Certified correlations of a spin-1 Heisenberg strip with three sites and two triangles per cell

Each cell n ∈ ℤ has spins aₙ, bₙ and cₙ of length 1 (ħ = 1), and

H = Σₙ [aₙ·bₙ + aₙ·cₙ + aₙ·aₙ₊₁ + bₙ·cₙ + cₙ·aₙ₊₁].

Bound the mean of O = bₙ·cₙ, averaged over n, in every ground state, and then other correlations.

Bounds are rounded outwards (lower ones down, upper ones up). Widths come from the printed bounds.

The spectrum of O runs from −2 to 1. A matrix-product state of bond dimension χ = 48 has energy at most U = −4.2346 per cell. A ground state of H is a trial state for H + tΣₙO, so if that operator's energy is at least L(t), then t⟨O⟩ ≥ L(t) − U.

For t = −0.5, that operator is the sum of the translates of

K = a₂·b₂ + a₂·c₂ + a₂·a₃ + 0.5 b₂·c₂ + 0.42 c₁·a₂ + 0.58 c₂·a₃.

The lowest sectors of K begin at −3.858 for total spin 1, −3.862 for 2 and −3.268 for 3. So ⟨O⟩ ≤ (−3.862 + 4.2346)/(−0.5) ≤ −0.745.

Averaged over translations, any state's density matrix on the consecutive sites a₁, b₁, c₁, a₂, b₂, c₂, a₃ (written a₁…a₃) has equal marginals on its first and last four spins. Minimizing the energy over all such matrices, at round values of t picked with hindsight from the optimization below, gives:

t | L(t) | ⟨O⟩
−1 | −3.495 | ≤ −0.739
−0.5 | −3.576 | ≤ −1.317
−0.2 | −4.0212 | ≤ −1.067
0.5 | −5.184 | ≥ −1.899
1 | −6.068 | ≥ −1.834
2 | −7.915 | ≥ −1.841

With t optimized for each side (in places only coarsely), and shown rounded, the interval closes as follows. Each row rests on separate certificates, which are not printed. Widths are fractions of the operator's spectral range.

best cluster tried of each length, by L(0) | L(0) | best t found (lower, upper) | ⟨O⟩ | width | time
a₁…a₂ | −5.00001 | 11, −0.912 | −1.990 to −0.245 | 58% | 0.4 s
c₁…a₃ | −4.646 | 8.82, −0.5948 | −1.988 to −0.787 | 40% | 0.1 s
a₁…c₂ | −4.646 | 8.82, −0.602 | −1.988 to −1.006 | 33% | 0.3 s
a₁…a₃ | −4.343 | 1.27, −0.475 | −1.830 to −1.318 | 17% | 1 s

Without any U, a₁…a₃ allows −2 to 1; with U = −2.99999 (χ = 1), −2 to 0.472; with U = −3.935 (χ = 2), −1.957 to −0.777; with U = −4.117 (χ = 4), −1.898 to −1.089; with U = −4.207 (χ = 8), −1.850 to −1.262.

The same method bounds other means. The last two columns, from the density matrix that gives L(0) and from the trial state, are uncertified.

operator | spectral range | proved on a₁…a₃ | width | at L(0) | trial state
aₙ·bₙ | 3 | −1.398 to −0.649 | 25% | −1.071 | −1.056
aₙ·cₙ | 3 | 0.341 to 0.983 | 21% | 0.782 | 0.709
aₙ·aₙ₊₁ | 3 | −1.360 to −0.712 | 22% | −1.104 | −0.976
bₙ·cₙ | 3 | −1.830 to −1.318 | 17% | −1.631 | −1.601
cₙ·aₙ₊₁ | 3 | −1.580 to −0.948 | 21% | −1.319 | −1.310
(aₙ·bₙ)² | 3 | 1.546 to 2.538 | 33% | 2.030 | 1.975
(bₙ·cₙ)² | 3 | 2.261 to 3.500 | 41% | 2.955 | 2.872
(cₙ·aₙ₊₁)² | 3 | 1.825 to 2.869 | 35% | 2.353 | 2.324
bₙ·aₙ₊₁ | 3 | 0.776 to 1 | 7.5% | 0.958 | 0.928

These averages over n have consequences. The term aₙ·cₙ has a positive mean energy, at least 0.341. The spins bₙ and cₙ are entangled for at least some n, as −1.318 < −1, the limit for separable states.